Sturmian bounds for Li₂H₄⁹⁺ as a piece of the simple cubic lattice

Nuclei 1–6, of charges 1, 3, 1, 1, 1, 3, are fixed at (0,0,0), (0,0,1), (1,0,1), (1,1,1), (2,1,0) and (2,1,1), in units of 0.5. An electron in ℝ³, at distances r₁, …, r₆ from them, has H = −½Δ − 1/r₁ − 3/r₂ − 1/r₃ − 1/r₄ − 1/r₅ − 3/r₆ in atomic units. We enclose its ground energy E.

Bounds are rounded outwards (lower ones down, upper ones up), and the ratios Mv/v up for E's lower bound and down for its upper one. Gaps and percentages of −E come from the printed bounds.

The point group C₂ makes the sites within {1,5}, {2,6} and {3,4} equivalent. The table gives the distances Rᵢⱼ, the potential of the other charges Zⱼ, and ⟨H⟩ (rounded up) in each nucleus's own 1s orbital. Distances, overlaps and matrices are shown rounded, but used unrounded.
site | to 1 | to 2 | to 3 | to 4 | to 5 | to 6 | Σ Zⱼ/Rᵢⱼ | 1s energy
1 | 0 | 0.5 | 0.707 | 0.866 | 1.12 | 1.22 | 11.9 | −7.46
2 | 0.5 | 0 | 0.5 | 0.707 | 1.22 | 1.12 | 8.91 | −12.8
3 | 0.707 | 0.5 | 0 | 0.5 | 0.866 | 0.707 | 14.8 | −8.16
Site 2 gives E ≤ −12.8, and merging all 10 units of charge gives E ≥ −50.

In the inner product of −½Δ + k²/2, k/rᵢ = Σₙ Pᵢₙ/n, where Pᵢₙ projects on the n² Sturmians of shell n about site i (hydrogen orbitals, all with exponent k). So H ≥ −k²/2 exactly when K = Σ ZᵢPᵢₙ/n is at most k (Birman–Schwinger). Past shell N, replacing 1/n by 1/(N+1) raises K and gives a lower bound on E, while replacing it by 0 gives an upper bound. As Σₙ Pᵢₙ = 1, either leaves a finite matrix.

For N = 1, K ≤ 5 + ½Σ ZᵢPᵢ₁, and that sum's nonzero eigenvalues are those of Mᵢⱼ = S(Rᵢⱼ)Zⱼ, with the overlap S(R) = (1+kR)e^(−kR). For a positive v, the top one lies between the least and greatest (Mv)ᵢ/vᵢ (Collatz–Wielandt). At k = 6.7, S(0.5) = 0.153, S(0.707) = 0.050, S(0.866) = 0.021, S(1.12) = 0.0047 and S(1.22) = 0.0025. Here are M, with its columns summed over equivalent sites, and a v:
M | 1,5 | 2,6 | 3,4 | v | Mv/v
1 | 1.005 | 0.465 | 0.071 | 1 | 1.541
2 | 0.155 | 3.014 | 0.203 | 1 | 3.373
3 | 0.071 | 0.609 | 1.153 | 1 | 1.833
So K ≤ 5 + 3.373/2 ≤ 6.7, and E ≥ −22.445.
For the upper bound, K ≥ Σ ZᵢPᵢ₁. At k = 3.9, S(0.5) = 0.420, S(0.707) = 0.238, S(0.866) = 0.149, S(1.12) = 0.068 and S(1.22) = 0.049. Here are M, with its columns summed over equivalent sites, and a v:
M | 1,5 | 2,6 | 3,4 | v | Mv/v
1 | 1.068 | 1.405 | 0.388 | 2 | 4.460
2 | 0.468 | 3.205 | 0.658 | 4 | 3.933
3 | 0.388 | 1.974 | 1.420 | 3 | 4.310
So K reaches 3.933 ≥ 3.9, and E ≤ −7.605.

More shells, with k tuned, give these bounds in interval arithmetic. Only functions invariant under C₂ are needed, as the ground state is positive.
N | functions | tail 10/(N+1) | lower | upper | gap/(−E) | time
1 | 3 | 5 | −21.6 | −7.9 | 95% | 10 ms
2 | 15 | 10/3 | −16.3 | −11.2 | 35% | 10 ms
3 | 42 | 5/2 | −15.1 | −13.2 | 13% | 10 ms
4 | 90 | 2 | −14.70 | −14.04 | 4.6% | 20 ms
6 | 273 | 10/7 | −14.56 | −14.36 | 1.4% | 60 ms
8 | 612 | 10/9 | −14.522 | −14.439 | 0.57% | 0.3 s
12 | 1950 | 10/13 | −14.502 | −14.473 | 0.20% | 4.3 s
From N = 8 to 12 the gap falls like N^−2.6. The upper bound passes site 2's −12.8 by N = 3. An uncertified Ritz calculation in 312 Gaussians gives −14.491.

A cut only misprices the weight beyond it. Here, uncertified, are the N = 12 trial state's weights ⟨Pᵢₙ⟩ in percent, the Gaussians' ⟨1/rᵢ⟩ = −∂E/∂Zᵢ, and the same derivative of the N = 2 lower bound.
site | n=1 | 2 | 3 | 4 | 5 | n>5 | ⟨1/rᵢ⟩ | at N=2
1 | 8.8 | 28.8 | 30.9 | 15.5 | 7.7 | 8.3 | 1.43 | 1.88
2 | 32.8 | 24.7 | 19.3 | 12.4 | 5.1 | 5.7 | 2.03 | 2.96
3 | 31.1 | 42.1 | 17.7 | 5.1 | 1.3 | 2.7 | 2.14 | 2.23
So ⟨−½Δ⟩ ≈ −14.49 + 2×1.43 + 6×2.03 + 2×2.14 ≈ 4.8. Cutting only some sites from 8 shells to 2 drops the lower bound from −14.53 to −15.35 for {2,6} (5.7% of −E), −14.85 for {1,5} (2.2%) and −14.64 for {3,4} (0.76%).

Taking one nucleus away, with the others fixed, releases its repulsion less the rise in E:
removed | N | new E | repulsion lost | net energy released
1 | 8 | [−13.224, −13.149] | [11.912, 11.913] | [10.55, 10.67]
2 | 8 | [−10.701, −10.645] | [26.741, 26.742] | [22.884, 22.970]
3 | 8 | [−12.543, −12.451] | [14.811, 14.812] | [12.76, 12.89]
Losing nucleus 2 provably releases most among these.